One- and two-photon Jaynes–Cummings model: lowest level of a sector

A doublet (σz = ±1, σ₊ = σ₋† = |↑⟩⟨↓|) couples to an untruncated oscillator a. In units of a's quantum,
H = a†a + 2.5σz + 0.4(a²σ₊ + a†²σ₋) + 0.2(aσ₊ + a†σ₋).
Enclose the lowest energy E among the states that H connects to |1,↓⟩ (one quantum).

Bounds are rounded outwards (lower ones down, upper ones up). Gaps, misses and percentage errors come from the printed numbers.

a²σ₊ annihilates |1,↓⟩, and aσ₊ and a†²σ₋ alternately generate |1,↓⟩, |0,↑⟩, |2,↓⟩, |1,↑⟩, |3,↓⟩, …. In this chain d(n) = ⟨n|H|n⟩ and β(n) = ⟨n−1|H|n⟩², counting sites from 0.
|j+1,↓⟩: d(2j) = (j+1) − 2.5 = j − 1.5, β(2j) = 0.16j(j+1).
|j,↑⟩: d(2j+1) = j + 2.5, β(2j+1) = 0.04(j+1).
Thus d = −1.5, 2.5, −0.5, 3.5, 0.5, 4.5, 1.5, 5.5, … and β = 0, 0.04, 0.32, 0.08, 0.96, 0.12, 1.92, 0.16, ….

For any weight q > 0, a link can lower the energy by at most qψ(n)² + (β/q)ψ(n−1)², by a completed square. So H ≥ diag R, with R(n) = d(n) − q(n) − β(n+1)/q(n+1) and q(0) = 0. The weights q(2j) = 0.5(j+1) and q(2j+1) = 0.64(j+1) give, for n ≥ 1,
R(2j) = j − 1.5 − 0.5(j+1) − 0.0625 = 0.5j − 2.0625,
R(2j+1) = j + 2.5 − 0.64(j+1) − 0.32(j+1) = 0.04j + 1.54.
So R = −1.5625, 1.54, −1.5625, 1.58, −1.0625, … and E ≥ R(0) = −1.5625.

Now keep sites 0 to 3 exact. For the tail, q(2j) = 0.4(j+1) and q(2j+1) = 0.4(j+1) give, for n ≥ 1,
R(2j) = j − 1.5 − 0.4(j+1) − 0.1 = 0.6j − 2,
R(2j+1) = j + 2.5 − 0.4(j+1) − 0.4(j+1) = 0.2j + 1.7.
Beyond site 3, R(n) ≥ R(4) = −0.8 ≥ x = −1.511, so there the pivots of H − x, eliminated inwards by p(n) = d(n) − x − β(n+1)/p(n+1), are at least q(n). From q(4) = 1.2, rounding down:
p(3): 5.011 − 0.96/1.2 → 4.211
p(2): 1.011 − 0.08/4.211 → 0.992
p(1): 4.011 − 0.32/0.992 → 3.6884
p(0): 0.011 − 0.04/3.6884 → 0.0001
All are positive, so E ≥ −1.511. The state ψ = (100, −5, 3) has Σψ² = 10034 and Σdψ² = −15000 + 62.5 − 4.5 = −14942, and the links subtract 2(500√0.04 + 15√0.32) ≥ 216.9, so ⟨H⟩ ≤ (−14942 − 216.9)/10034 ≤ −1.5107.

The coupling lowers the level by S = d(0) − E ≈ 0.0108. Each row is a separate certificate, whose pivots keep more digits than the worked ones.
last site kept | lower (pivots) | upper (chain cut there) | gap/S | time
1 | −1.5111 | −1.5099 | 0.11 | 3 ms
2 | −1.51094 | −1.51082 | 0.011 | 3 ms
3 | −1.5108454 | −1.5108424 | 2.8e-4 | 4 ms
4 | −1.510844162 | −1.510844068 | 8.7e-6 | 3 ms

The bound −1.5625 misses by 478% of S, of which 18% is ⟨R⟩ − R(0) and 82% the dropped squares. Uncertified, ⟨a†a⟩ ≈ 0.998 and ⟨σz⟩ ≈ −0.994.

Second-order perturbation theory about site 0 gives −1.5 − 0.04/4 ≈ −1.510000, which is too high by 7.8% of S. Fourth order adds (0.04/4²)(0.04/4 − 0.32/1) ≈ −0.000775, and the sum, −1.510775, is too high by 0.64% of S.

With the couplings scaled by λ, new round weights, and the miss and S taken from each row's upper bound:
λ | bound from the least R | E | its miss/S
0.25 | −1.503125 | [−1.500629, −1.500628] | 398%
0.5 | −1.51250 | [−1.50255, −1.50254] | 392%
1.5 | −1.8600 | [−1.5274, −1.5273] | 1219%
2 | −2.9000 | [−1.5589, −1.5588] | 2281%